An electron in a layer with a magnetic field and a Robin wall: local-energy bounds

In effective atomic units, H = −½ d²/dz² + 0.00125(z − 2.5)² acts in the 1D continuum region 0 < z < 10, with ψ = 0 at z = 0 and ∂ψ/∂z = −0.25ψ at z = 10. A magnetic field B = 0.05 lies in the plane of the walls, and the momentum along them centres its parabola at z = 2.5. Bound E, the second level, from both sides.

Bounds, including intermediate ones, are rounded outwards (lower ones down, upper ones up). Gaps and shortfalls come from the printed numbers.

Since 0.0078125 − 0.00625z + 0.00125z² ≥ 0, and the second level without it is at least 0.1332, E ≥ 0.1332.

Put z = 10x and write ψ = f(x). On 0 < x < 1,
  Hf = [−16f″ + (25 − 200x + 400x²)f]/3200.
The boundary conditions are f(0) = 0 and f′(1) = −(5/2)f(1). Any such f with one simple node and a bounded local energy e = Hf/f is the second eigenfunction of H − e, with eigenvalue 0, so E lies between the extremes of e. The node is put at x = 3/5. For e to stay finite, f needs f″(0) = 0 and f″(3/5) = 0.

Degree 5 allows:
  f = x(3 − 5x)(117 + 195x − 489x² + 205x³) = 351x − 2442x³ + 3060x⁴ − 1025x⁵,
  f′ = 351 − 7326x² + 12240x³ − 5125x⁴,
  f″ = −14652x + 36720x² − 20500x³,
  3200·Hf = 243207x − 657720x² + 407350x³ + 564900x⁴ − 1614425x⁵ + 1429000x⁶ − 410000x⁷,
  e = (81069 − 84125x − 4425x² + 180925x³ − 236600x⁴ + 82000x⁵)/(374400 + 624000x − 1564800x² + 656000x³).
Expand both polynomials in x^j(1 − x)^(5 − j):
j | numerator | denominator | ratio
0 | 81069 | 374400 | 0.217
1 | 321220 | 2496000 | 0.129
2 | 469765 | 4675200 | 0.100
3 | 473590 | 3449600 | 0.137
4 | 180820 | 985600 | 0.183
5 | 18844 | 89600 | 0.210
The denominators are positive, so f has no other zero and e is a weighted mean of the ratios. Rows 2 and 0 prove 0.100 ≤ E ≤ 0.217. Subdivision sharpens that to 0.127 ≤ E ≤ 0.217, with e least near x = 0.44.

The next level is Δ ≈ 0.196 higher. Polynomials that share a numerical solution's node, near x = 0.5632, are fitted to flatten e about its energy. Checked exactly, they give:
degree | lower | upper | gap/Δ | seconds
7 | 0.1535 | 0.1607 | 0.037 | 0.01
9 | 0.15685 | 0.15715 | 0.0015 | 0.02
11 | 0.156995 | 0.157017 | 1.1e-4 | 0.03
13 | 0.1570048 | 0.1570060 | 6.1e-6 | 0.04
16 | 0.157005421 | 0.157005432 | 5.6e-8 | 0.06

At E ≈ 0.1570 the eigenfunction's series begins x − 4.97x³ − 1.04x⁴ + 8.67x⁵, and f/351 begins x − 6.96x³ + 8.72x⁴ − 2.92x⁵. The printed f of degree 5 has ⟨z⟩ ≈ 5.466, against 5.825 for the eigenfunction (both uncertified). Its bounds are 0.46 Δ apart, while its mean energy is only 0.0053 Δ below E (from unrounded values). With the node held at 3/5, the fit of degree 16 gives only 0.131 ≤ E ≤ 0.184, a gap of 0.27 Δ. The comparison bound falls short of the best upper bound by 0.12 Δ (potential's minimum).

Local-energy bounds on the same level with ∂ψ/∂z = −σψ at z = 10:
σ | lower | upper
0 | 0.13329 | 0.13330
0.1 | 0.14408 | 0.14409
1 | 0.18695 | 0.18696
∞ (ψ = 0) | 0.21419 | 0.21420